Ground-state bootstrap of an anharmonic well in a magnetic field

A spinless particle of unit mass and charge moves in ℝ³, with ħ = 1, in a uniform field B = 1 along z. H = ½(p − A)² + V, with A = ½B(−y, x, 0) and
  V = x² + 0.5x⁴ + 0.5y⁴ + z⁴ + 0.1xyz − y²z².
Bound the ground energy E₀ on both sides.

Bounds, including those on V and trial energies, are rounded outwards (lower ones down, upper ones up). Widths, growth factors and percentages come from the printed numbers, and keep two significant digits.

Expanded,
  H = 0.5p_x² + 0.5p_y² + 0.5p_z² − 0.5xp_y + 0.5yp_x + 0.5x⁴ + 0.5y⁴ − y²z² + z⁴ + 0.1xyz + 1.125x² + 0.125y².
Means are averaged over the symmetries (x, y) → (−x, −y); (y, z) → (−y, −z) with complex conjugation. The equations of motion are
  i[H, x] = p_x + 0.5y
  i[H, y] = p_y − 0.5x
  i[H, z] = p_z
  i[H, p_x] = 0.5p_y − 2x³ − 0.1yz − 2.25x
  i[H, p_y] = −0.5p_x − 2y³ + 2yz² − 0.1xz − 0.25y
  i[H, p_z] = 2y²z − 4z³ − 0.1xy
and stationarity gives
  O = xy: ⟨xp_y⟩ + ⟨yp_x⟩ − 0.5⟨x²⟩ + 0.5⟨y²⟩ = 0
  O = xp_x: ⟨p_x²⟩ + 0.5⟨xp_y⟩ + 0.5⟨yp_x⟩ − 2⟨x⁴⟩ − 0.1⟨xyz⟩ − 2.25⟨x²⟩ = 0
  O = yp_y: ⟨p_y²⟩ − 0.5⟨xp_y⟩ − 0.5⟨yp_x⟩ − 2⟨y⁴⟩ + 2⟨y²z²⟩ − 0.1⟨xyz⟩ − 0.25⟨y²⟩ = 0
  O = zp_z: ⟨p_z²⟩ + 2⟨y²z²⟩ − 4⟨z⁴⟩ − 0.1⟨xyz⟩ = 0
No operator lowers the ground energy, so ⟨O†[H, O]⟩ ≥ 0:
  O = x − iy: −⟨xp_y⟩ + ⟨yp_x⟩ + 0.5⟨x²⟩ + 0.5⟨y²⟩ + 1 ≥ 0
  O = p_x + ip_y: −0.5⟨p_x²⟩ − 0.5⟨p_y²⟩ + 2⟨x³p_y⟩ − 2⟨y³p_x⟩ + 2⟨yz²p_x⟩ − 0.1⟨xzp_x⟩ + 0.1⟨yzp_y⟩ + 2.25⟨xp_y⟩ − 0.25⟨yp_x⟩ + 3⟨x²⟩ + 3⟨y²⟩ − ⟨z²⟩ + 1.25 ≥ 0
  O = p_x − ip_y: 0.5⟨p_x²⟩ + 0.5⟨p_y²⟩ − 2⟨x³p_y⟩ + 2⟨y³p_x⟩ − 2⟨yz²p_x⟩ + 0.1⟨xzp_x⟩ − 0.1⟨yzp_y⟩ − 2.25⟨xp_y⟩ + 0.25⟨yp_x⟩ + 3⟨x²⟩ + 3⟨y²⟩ − ⟨z²⟩ + 1.25 ≥ 0
  O = p_x − ix: −⟨p_x²⟩ + 0.5⟨xp_y⟩ − 0.5⟨yp_x⟩ − 2⟨x⁴⟩ − 0.1⟨xyz⟩ + 0.75⟨x²⟩ + 1.625 ≥ 0
  O = p_z − iz: −⟨p_z²⟩ + 2⟨y²z²⟩ − 4⟨z⁴⟩ − 0.1⟨xyz⟩ − ⟨y²⟩ + 6⟨z²⟩ + 0.5 ≥ 0
Products of x and p are Weyl-ordered.

The lowest Landau level and V ≥ −0.001, which a sum of squares proves, give E₀ ≥ 0.499. With mixed moments, H equals 1.4 + Σ v†Gv, where the positive pivots of G's Gaussian elimination show that it is a sum of squares:
  v = (z², y², x², 1), G = [1, −0.5, 0, −0.194; −0.5, 0.5, −0.008, −0.091; 0, −0.008, 0.5, −0.1375; −0.194, −0.091, −0.1375, 0.242], pivots ≈ 1.0, 0.25, 0.50, 0.022
    v†Gv = 0.5x⁴ − 0.016x²y² + 0.5y⁴ − y²z² + z⁴ − 0.275x² − 0.182y² − 0.388z² + 0.242
  v = (p_z, ixy, iz), G = [0.5, −0.0565, −0.438; −0.0565, 0.016, 0.05; −0.438, 0.05, 0.388], pivots ≈ 0.50, 0.0096, 0.0043
    v†Gv = 0.5p_z² + 0.016x²y² + 0.1xyz + 0.388z² − 0.438
  v = (p_y, ip_x, iy, x), G = [0.5, −0.207, −0.376, −0.25; −0.207, 0.5, 0.25, 0.828; −0.376, 0.25, 0.307, 0.353; −0.25, 0.828, 0.353, 1.4], pivots ≈ 0.50, 0.41, 0.0028, 0.0080
    v†Gv = 0.5p_x² + 0.5p_y² − 0.5xp_y + 0.5yp_x + 1.4x² + 0.307y² − 1.204
So E₀ ≥ 1.4.

By themselves, squares O†O with O above weight 2 add nothing, since their leading terms can't cancel. They count in the rows that impose both ⟨O†O⟩ ≥ 0 and ⟨O†[H, O]⟩ ≥ 0. The weights are 1 for x, y and z and 2 for each momentum. The table has the least and greatest ⟨H⟩ that the constraints allow, for all O up to a weight, from exactly checked semidefinite duals. The width between them is relative to E₀ − min V ≈ 1.99.

constraints | free moments | lower | upper | width | seconds
squares only | 21 | 1.43 | none | — | 0.03
both, weight 2 | 19 | 1.43 | 3.26 | 0.92 | 0.06
both, weight 3 | 53 | 1.9842 | 2.075 | 0.046 | 0.3
both, weight 4 | 117 | 1.99172 | 1.9942 | 0.0012 | 4
both, weight 5 | 238 | 1.9918510 | 1.9918612 | 5.1×10⁻⁶ | 43

A trial state with 24 oscillator states a mode gives E₀ ≤ 1.9918524. With constraints left out at weight 4, each bound's distance from the opposite end of the best interval, [1.9918510, 1.9918524], grows by the factor in brackets:

restriction | lower | upper
momenta appear in no product | 1.974 (×130) | 3.24 (×530)
no product of two momenta | 1.99106 (×6.0) | 1.9945 (×1.1)
no O above weight 2 mixes variables | 1.970 (×170) | 2.064 (×31)
⟨O†[H, O]⟩ ≥ 0 only to weight 3, stationarity kept | 1.9842 (×58) | 2.075 (×35)
⟨O†O⟩ only to weight 3 | 1.9852 (×50) | 2.027 (×15)

With ⟨H⟩ at most the trial state's energy, the constraints bound other means, beside uncertified values.

mean of | certified at weight 4 | an optimum with squares only
L = xp_y − yp_x | [0.01925, 0.01975] | 0.11
x² + y² | [0.6638, 0.6651] | 1.04
x² − y² | [−0.1533, −0.1519] | −0.47
(x² + y²)² | [0.8375, 0.8392] | 1.08

The trial states (x + iy)ᵐ exp(−(x² + y²)/4v − z²/1.2) have energies
  m = 0: 0.25/v + 103/150 + 0.95v + 3v² ≤ 2.075 at v = 0.3
  m = 1: 0.5/v + 14/75 + 1.9v + 9v² ≤ 3.208 at v = 0.27
At B = 0, weight 4 and a trial state put the ground energy in [1.91196, 1.91211], so the diamagnetic shift is in [0.079741, 0.079893]. Keeping the zero-field state adds B²⟨x² + y²⟩/8 ≈ 0.08622, which is 7.9% above the shift's upper bound. In other fields, at weight 4:

B | E₀ | ⟨xp_y − yp_x⟩
0.5 | [1.9322, 1.9349] | [0.0092, 0.0102]
1.5 | [2.0872, 2.0895] | [0.0280, 0.0302]
2 | [2.2139, 2.2159] | [0.0378, 0.0403]